Do 4dσ and 4fπ cross in AlH¹³⁺?

An electron in ℝ³ has H = −½Δ − 13/r_A − 1/r_B in atomic units, with A and B fixed R apart. In ξ = (r_A+r_B)/R and η = (r_B−r_A)/R, the level 4dσ has axial angular momentum m = 0, one node in ξ and 2 nodes in η, and 4fπ has m = 1, no node in ξ and 2 nodes in η (the names are those of the united atom). Are their energies E(R) ever equal?

Bounds are rounded outwards (lower ones down, upper ones up). The column "apart by at least" and the percentage come from the printed bounds.

4dσ starts from charge 14's 4d as −49/8 − (91/120)R². 2sσ, 3pσ and 4dσ never cross, so at large R they end at −169/8 (n = 2 on A), −169/18 (n = 3 on A) and −169/32 (n = 4 on A), 4dσ with parabolic numbers n₁ = 1, n₂ = 2. There it is about −169/32 − 1/R − 6/(13R²).
4fπ starts from charge 14's 4f as −49/8 − 0.1896R². 2pπ, 3dπ and 4fπ never cross, so at large R they end at −169/8 (n = 2 on A), −169/18 (n = 3 on A) and −169/32 (n = 4 on A), 4fπ with parabolic numbers n₁ = 0, n₂ = 2. There it is about −169/32 − 1/R − 12/(13R²).
These series put 4dσ lower at small R and 4fπ lower at large R.

With E = −2p²/R², 2r_Ar_B(H−E) is the sum of X = −∂(ξ²−1)∂ + m²/(ξ²−1) + p²(ξ²−1) − 14Rξ on ξ > 1 and Y = −∂(1−η²)∂ + m²/(1−η²) + p²(1−η²) − 12Rη on |η| < 1. 4dσ pairs X's second eigenvalue α with Y's third β, and 4fπ the lowest with the third. As α + β grows with p and vanishes at the level, a level is above a trial energy exactly when its α + β > 0 there. On Laguerre and Legendre series, X and Y are diagonal plus a sum of squares. Dropping the squares beyond a cut gives exact floors under α and β, and zeroing the coefficients beyond it gives ceilings.
At R = 0.8 and p = 1.42, 4dσ has α ≤ −8.97 and β ≤ 8.92, so α + β ≤ −0.05; 4fπ has α ≥ −13.7 and β ≥ 13.8, so α + β ≥ 0.1. So 4dσ < −2(1.42/0.8)² < 4fπ.
At R = 1.3 and p = 2.28, 4dσ has α ≥ −11.55 and β ≥ 11.77, so α + β ≥ 0.22; 4fπ has α ≤ −16.54 and β ≤ 16.46, so α + β ≤ −0.08. So 4fπ < −2(2.28/1.3)² < 4dσ.
Hence they cross between 0.8 and 1.3. At 1.3, cuts at N Laguerre and L Legendre terms give:
N | L | 4fπ | 4dσ | apart by at least | time
3 | 4 | [−7.40, −5.66] | [−10.50, −5.19] | overlap | 5 ms
3 | 6 | [−6.37, −6.17] | [−6.42, −5.99] | overlap | 5 ms
3 | 8 | [−6.188, −6.186] | [−6.103, −6.045] | 0.083 | 6 ms
4 | 8 | [−6.188, −6.186] | [−6.071, −6.066] | 0.115 | 6 ms
4 | 10 | [−6.187, −6.186] | [−6.067, −6.066] | 0.119 | 6 ms

Bisecting [0.8, 1.3], with cuts that enclose each level to 1/30 of their difference before rounding:
R | 4dσ | 4fπ | lower | N, L (each the larger of the two levels')
1 | [−6.2308, −6.2307] | [−6.2215, −6.2213] | 4dσ | 4, 9
1.2 | [−6.120, −6.117] | [−6.206, −6.204] | 4fπ | 4, 8
1.1 | [−6.175, −6.172] | [−6.217, −6.215] | 4fπ | 4, 8
1.05 | [−6.202, −6.201] | [−6.220, −6.219] | 4fπ | 4, 9
1.02 | [−6.2192, −6.2191] | [−6.2210, −6.2208] | 4fπ | 4, 9
1.01 | [−6.2250, −6.2249] | [−6.2213, −6.2211] | 4dσ | 4, 9
1.015 | [−6.22204, −6.22201] | [−6.22105, −6.22104] | 4dσ | 4, 9
1.018 | [−6.22027, −6.22026] | [−6.22097, −6.22095] | 4fπ | 4, 10
A crossing lies in [1.015, 1.018], a range of 0.30%. The product RE falls as R grows, by the virial theorem, so the energy there is between 1.018×(−6.2203)/1.015 ≥ −6.239 and 1.015×(−6.222)/1.018 ≤ −6.203, using long cuts for 4dσ's floor at 1.018 and its ceiling at 1.015.

There, uncertified, 4dσ has kinetic energy 5.63, ⟨ξ⟩ = 1.87 and ⟨η⟩ = −0.16 in its eigenfunctions of X and Y, and 4fπ has 6.19, 2.09 and −0.12, so the slopes differ by 0.56/1.02 ≈ 0.55.

Since RE falls, on a stretch [x, y] the difference 4dσ − 4fπ is at least (y × 4dσ's floor at y − x × 4fπ's ceiling at x)/y:
on [2.457, 2.5], (2.457×5.83 − 2.5×5.72)/2.5 ≥ 0.00972;
on [2.414, 2.457], (2.414×5.85 − 2.457×5.73)/2.457 ≥ 0.0176;
on [2.37, 2.414], (2.37×5.86 − 2.414×5.74)/2.414 ≥ 0.0131;
on [2.326, 2.37], (2.326×5.87 − 2.37×5.74)/2.37 ≥ 0.0210;
on [2.281, 2.326], (2.281×5.88 − 2.326×5.75)/2.326 ≥ 0.0162;
on [2.236, 2.281], (2.236×5.89 − 2.281×5.76)/2.281 ≥ 0.0138;
on [2.191, 2.236], (2.191×5.91 − 2.236×5.77)/2.236 ≥ 0.0210;
on [1.3, 1.313], (1.3×6.18 − 1.313×6.07)/1.313 ≥ 0.0488.
With 23 more such stretches, not shown, that excludes a crossing from 1.3 to 2.5.